Rydberg blockade on an 18-site patch of the triangular lattice, at detuning Δ = 6

18 atoms sit on a triangular grid of spacing 1 (dots are empty):
   .   .   1   2   .
 3   4   5   6   7
   8   9  10  11  12
 .  13  14  15  16
   .  17  18   .   .
A radius of 1.3 blockades 38 pairs. No such pair may be doubly excited. In units of half the Rabi frequency, H = −Σ σˣᵢ − Δk on the allowed configurations, where k counts excited atoms and Δ = 6. Bound the lowest energy E₀.

Bounds, including those on Hψ/ψ, ⟨k⟩ and the cliques' levels, are rounded outwards (lower ones down, upper ones up). Widths come from the printed bounds.

Keeping the blockade only inside the cliques {1,2,6}, {3,4,8}, {5,9,10}, {7,12}, {11,15,16}, {13,14,17}, {18} enlarges the space, which can only lower the energy. Each clique is then a superatom whose drive grows as √size, with lowest level −(6 + √(36 + 4×3))/2 > −6.465, −(6 + √(36 + 4×2))/2 > −6.317 and −(6 + √(36 + 4×1))/2 > −6.163, so E₀ ≥ −5×6.465 − 6.317 − 6.163 = −44.805.

Off-diagonal elements are ≤ 0, so E₀ ≥ min Hψ/ψ for any ψ > 0 (Barta). The N(k) configurations with k excitations leave at most F(k) atoms free to be excited. Take ψ = 2.49ᵏ. Then Hψ/ψ (last column) is lowest for an excited set that leaves the most free:
k | N | such a set | its free atoms | F | −k/2.49 − 6k − 2.49F ≥
0 | 1 | {} | {1…18} | 18 | −44.82
1 | 18 | {3} | {1,2,5,6,7,9…18} | 15 | −43.76
2 | 115 | {1,3} | {7,9…18} | 11 | −40.2
3 | 325 | {1,7,16} | {3,4,8,9,10,13,14,17,18} | 9 | −41.62
4 | 411 | {1,3,7,16} | {9,10,13,14,17,18} | 6 | −40.55
5 | 208 | {1,7,10,16,18} | {3,4,8,13} | 4 | −41.97
6 | 36 | {1,7,10,13,16,18} | {3,4} | 2 | −43.39
7 | 2 | {1,3,7,10,13,16,18} | {} | 0 | −44.82
So this ψ gives E₀ ≥ −44.82. From above, ψ = 15ᵏ weights the rows by N×225ᵏ, mostly k = 6 (7.4%) and k = 7 (92.4%). The unrounded weights give ⟨k⟩ ≥ 6.922, so E₀ ≤ −(6 + 2/15)⟨k⟩ ≤ −42.45.

Now let ψ be any function of k. Barta gives E₀ ≥ −44.22 if every ratio r(k) = ψ(k+1)/ψ(k) has F(k)r(k) ≤ 44.22 − 6k − k/r(k−1). Rounding each down:
  r(0) = 44.22/18 → 2.456
  r(1) = (44.22 − 6 − 1/2.456)/15 → 2.52
  r(2) = (44.22 − 12 − 2/2.52)/11 → 2.856
  r(3) = (44.22 − 18 − 3/2.856)/9 → 2.796
  r(4) = (44.22 − 24 − 4/2.796)/6 → 3.131
  r(5) = (44.22 − 30 − 5/3.131)/4 → 3.155
  r(6) = (44.22 − 36 − 6/3.155)/2 → 3.159
and finally 44.22 − 42 − 7/3.159 ≈ 0.0041 ≥ 0. This is a tridiagonal eigenproblem with squared off-diagonals (k+1)F(k) = 18, 30, 33, 36, 30, 24, 14. Rayleigh's upper bound replaces F(k) by its mean (k+1)N(k+1)/N(k), giving 18, 2²×115/18 ≈ 25.6, 3²×325/115 ≈ 25.4, 4²×411/325 ≈ 20.2, 5²×208/411 ≈ 12.7, 6²×36/208 ≈ 6.23, 7²×2/36 ≈ 2.72.

Barta's and Rayleigh's bounds, each optimized separately, with parameters counted after symmetry and widths relative to the 1.290912 that driving provably gains below −42:
  ψ(k), from the two tridiagonal eigenvalues (7 parameters): [−44.2169, −42.4591], 136%
  a factor per excited atom (18 parameters, 0.2 s): [−43.4847, −43.2909], 15%
  × a function of k (24 parameters, 0.1 s): [−43.3040, −43.2909], 1.0%
  × a factor per free atom (41 parameters, 0.8 s): [−43.29113, −43.29091], 0.017%
  × pair factors at distance 2 in the blockade graph (81 parameters, 1 s): [−43.290951, −43.290912], 0.0030%
  eigenvector (all 1116 configurations): [−43.290913, −43.290912]

Eigenvectors also give E₀ ≥ −41.5935 at Δ = 5.75 and −44.9923 at 6.25. By concavity in Δ, the ground state's ⟨k⟩ lies between 4(43.290912 − 41.5935) = 6.789648 and 4(44.9923 − 43.290912) = 6.805552. So a measurement finds one of the 2 maximum independent sets with probability ≥ ⟨k⟩ − 6 ≥ 0.789648 (numerically 0.81).